Borromean windows of AABB and its parts, in hollow wells

Particles move in the three-dimensional continuum at zero total momentum, with H = Σkᵢpᵢ² + gΣxᵢⱼ v(rᵢⱼ), p = −i∇ and v(r) = −r² exp(−r). Here k = ħ²/2m is 1 for A and 1 for B, and x is 0 for AA, 1 for AB and 0.5 for BB. Like particles are bosons. For AAB, ABB and AABB, numbered as written, bound the critical g above which H has negative spectrum. Which can be bound while none of their parts is?

Bounds are rounded outwards (lower ones down, upper ones up), which can only narrow a proved window. The table's ratios come from the printed bounds, and are also rounded outwards.

Counting nodes at zero energy shows that p² + gv first binds at g₀ ∈ [0.21685, 0.21686]. So a pair binds at g₀(kᵢ + kⱼ)/x, which is in [0.4337, 0.4338] for AB and [0.8674, 0.8675] for BB.
If the kinetic energy T is at least Σaᵢⱼpᵢⱼ², with each pᵢⱼ conjugate to rᵢⱼ, then H ≥ 0 for g ≤ g₀ min(a/x). The naive shares (kᵢ + kⱼ)/(number of bodies − 1) drop each pair's overall motion, and Hall and Post's (kᵢ + kⱼ)(mᵢ + mⱼ)/Σm do not. Better still, take a simplex with squared edges Dᵢⱼ, put (Dⱼₗ − Dᵢₗ)/2Dᵢⱼ of each spectator's pₗ into pᵢⱼ, match T whenever pᵢ = −pⱼ and the rest vanish, and tune D until a is nearly proportional to x. Shares and their equations are exact rationals, used unrounded, and decimals of a/x are rounded down. In the other direction, a trial state has negative energy above g = ⟨T⟩/⟨−Σxv⟩.

AAB. For AB, the naive a/x = 1 gives 0.2168, and Hall and Post's 4/3 gives 0.2891. Edges D₁₂ = 38 and D₁₃ = 26 give p₁₂ = (p₁ − p₂)/2 and p₁₃ = (p₁ − p₃)/2 − (3/13)p₂. Matching needs
a₁₂ + (361/338) a₁₃ = 2
(1/4) a₁₂ + (725/676) a₁₃ = 2
so T = (4/363) p₁₂² + (676/363) (p₁₃² + p₂₃²). Now a/x ≥ 1.862, and nothing binds up to 0.4037. A Gaussian with ⟨r²⟩ ≈ (82.1, 56.1) has ⟨T⟩ ≤ 0.1498 and ⟨Σxv⟩ ≤ −0.2545, so its energy is negative from g = 0.5887.

ABB. For AB and BB, the naive a/x = (1, 2) gives 0.2168, and Hall and Post's (4/3, 8/3) gives 0.2891. Edges D₁₂ = 21 and D₂₃ = 26 give p₁₂ = (p₁ − p₂)/2 + (5/42)p₃ and p₂₃ = (p₂ − p₃)/2. Matching needs
(505/441) a₁₂ + (1/4) a₂₃ = 2
(338/441) a₁₂ + a₂₃ = 2
so T = (1323/841) (p₁₂² + p₁₃²) + (668/841) p₂₃². Now a/x ≥ (1.573, 1.588), and nothing binds up to 0.3411. A Gaussian with ⟨r²⟩ ≈ (54.2, 66.5) has ⟨T⟩ ≤ 0.1575 and ⟨Σxv⟩ ≤ −0.3164, so its energy is negative from g = 0.4978.

AABB. For AB and BB, the naive a/x = (2/3, 4/3) gives 0.1445, and Hall and Post's (1, 2) gives 0.2168. Edges D₁₂ = 79, D₁₃ = 64 and D₃₄ = 65 give p₁₂ = (p₁ − p₂)/2, p₁₃ = (p₁ − p₃)/2 − (15/128)p₂ + (1/128)p₄ and p₃₄ = (p₃ − p₄)/2. Matching needs
a₁₂ + 1.5237 a₁₃ ≈ 2
(1/4) a₁₂ + 1.4044 a₁₃ + (1/4) a₃₄ ≈ 2
1.0315 a₁₃ + a₃₄ ≈ 2
so T ≈ 0.009885 p₁₂² + 1.306 (p₁₃² + p₁₄² + p₂₃² + p₂₄²) + 0.6527 p₃₄². Now a/x ≥ (64/49, 1.305), and nothing binds up to 0.2829. A Gaussian with ⟨r²⟩ ≈ (69.2, 56.0, 56.7) has ⟨T⟩ ≤ 0.2363 and ⟨Σxv⟩ ≤ −0.5726, so its energy is negative from g = 0.4127.

Sums of correlated Gaussians (their number and time in brackets) give upper bounds. The last column is the critical g relative to the g at which one of the cluster's pairs first binds, so it is at most 1.
cluster | critical g ≥ | ≤, small basis | ≤, large basis | ratio
AAB | 0.4037 | 0.4349 (8, 0.2 s) | 0.4306 (32, 1.7 s) | [0.930, 0.993]
ABB | 0.3411 | 0.4013 (8, 0.2 s) | 0.3990 (32, 2.1 s) | [0.786, 0.920]
AABB | 0.2829 | 0.3502 (10, 0.8 s) | 0.3492 (48, 18 s) | [0.652, 0.806]
AAB is bound with no bound part for 0.4306 < g ≤ 0.4337. ABB is bound with no bound part for 0.3990 < g ≤ 0.4337. AABB has negative spectrum before any pair does, but ABB is only excluded up to 0.3411, so which of them binds first is undecided.